A bound from hypervirial identities for a linear potential in three dimensions

(a) A particle in three dimensions has H = −∇² + V with V = r/2 (ħ²/2m = 1). E₀ is its lowest energy with angular momentum ℓ = 1. Bound E₀ from below using only the relations between the moments of an eigenstate.
(b) As in (a), with ℓ = 2.
(c) As in (a), with ℓ = 3.

Bounds are rounded outwards (lower ones down, upper ones up). Gaps and percentages come from the rounded numbers as printed.

(a) Writing ψ = rYf(r), with Y a spherical harmonic, makes f a radial function in 5 dimensions, with ∇²f = f″ + 4f′/r and weight r⁴.

In an eigenstate the commutator of H with rⁿ⁺¹ d/dr averages to zero. Eliminating f′² by the equation of motion leaves E⟨rⁿ⟩ = ⟨rⁿV + rⁿ⁺¹V′/(2n + 2)⟩ − (n(n − 3)(n + 3)/(4(n + 1)))⟨rⁿ⁻²⟩. A combination of these reads E⟨w⟩ = ⟨wU⟩, and if its weight w(r) is positive then E ≥ inf U.

Here
  n = 1: E⟨r⟩ = ⟨5r²/8 + 1/r⟩
The weight w = r gives wU = 5r²/8 + 1/r, and
  r²(U − 11/8) = 5r³/8 − 11r²/8 + 1 = (r − 3/2)²(5r/8 + 23/64) + (9/64)(r − 7/6)² ≥ 0
so E₀ ≥ 11/8 = 1.375.

Upper bound. The mean energy of any trial state is at least E₀. The state f = e^(−a²r²/2) has ⟨rⁿ⁺²⟩/⟨rⁿ⟩ = (n + 5)/(2a²) and ⟨r⟩ = 8/(3√π·a), and kinetic energy 5a²/2. So ⟨H⟩ = 5a²/2 + 4/(3√π·a), which has a minimum near a = 0.532, and a = 9/16 gives E₀ ≤ 405/512 + 64/(27√π) < 2.129.

So 1.375 ≤ E₀ ≤ 2.129, a gap of 36% of the height above the bottom of the well. Numerically (uncertified) E₀ ≈ 2.1175. On the same scale the lower bound misses it by 35%, and the upper by 0.54%.

(b) Writing ψ = r²Yf(r), with Y a spherical harmonic, makes f a radial function in 7 dimensions, with ∇²f = f″ + 6f′/r and weight r⁶.

Eliminating f′² by the equation of motion leaves E⟨rⁿ⟩ = ⟨rⁿV + rⁿ⁺¹V′/(2n + 2)⟩ − (n(n − 5)(n + 5)/(4(n + 1)))⟨rⁿ⁻²⟩.

Here
  n = 1: E⟨r⟩ = ⟨5r²/8 + 3/r⟩
The weight w = r gives wU = 5r²/8 + 3/r, and
  r²(U − 79/40) = 5r³/8 − 79r²/40 + 3 = (r − 2)²(5r/8 + 1/8) + (2/5)(r − 5/2)² ≥ 0
so E₀ ≥ 79/40 = 1.975.

Upper bound. The state f = e^(−a²r²/2) has ⟨rⁿ⁺²⟩/⟨rⁿ⟩ = (n + 7)/(2a²) and ⟨r⟩ = 16/(5√π·a), and kinetic energy 7a²/2. So ⟨H⟩ = 7a²/2 + 8/(5√π·a), which has a minimum near a = 0.505, and a = 1/2 gives E₀ ≤ 7/8 + 16/(5√π) < 2.6805.

So 1.9750 ≤ E₀ ≤ 2.6805, a gap of 26% of the height above the bottom of the well. Numerically (uncertified) E₀ ≈ 2.67619. On the same scale the lower bound misses it by 26%, and the upper by 0.16%.

(c) Writing ψ = r³Yf(r), with Y a spherical harmonic, makes f a radial function in 9 dimensions, with ∇²f = f″ + 8f′/r and weight r⁸.

Eliminating f′² by the equation of motion leaves E⟨rⁿ⟩ = ⟨rⁿV + rⁿ⁺¹V′/(2n + 2)⟩ − (n(n − 7)(n + 7)/(4(n + 1)))⟨rⁿ⁻²⟩.

Here
  n = 1: E⟨r⟩ = ⟨5r²/8 + 6/r⟩
The weight w = r gives wU = 5r²/8 + 6/r, and
  r²(U − 5/2) = 5r³/8 − 5r²/2 + 6 = (r − 8/3)²(5r/8 + 5/6) + 2/27 ≥ 0
so E₀ ≥ 5/2 = 2.5.

Upper bound. The state f = e^(−a²r²/2) has ⟨rⁿ⁺²⟩/⟨rⁿ⟩ = (n + 9)/(2a²) and ⟨r⟩ = 128/(35√π·a), and kinetic energy 9a²/2. So ⟨H⟩ = 9a²/2 + 64/(35√π·a), which has a minimum near a = 0.486, and a = 1/2 gives E₀ ≤ 9/8 + 128/(35√π) < 3.1884.

So 2.5000 ≤ E₀ ≤ 3.1884, a gap of 22% of the height above the bottom of the well. Numerically (uncertified) E₀ ≈ 3.18188. On the same scale the lower bound misses it by 21%, and the upper by 0.20%.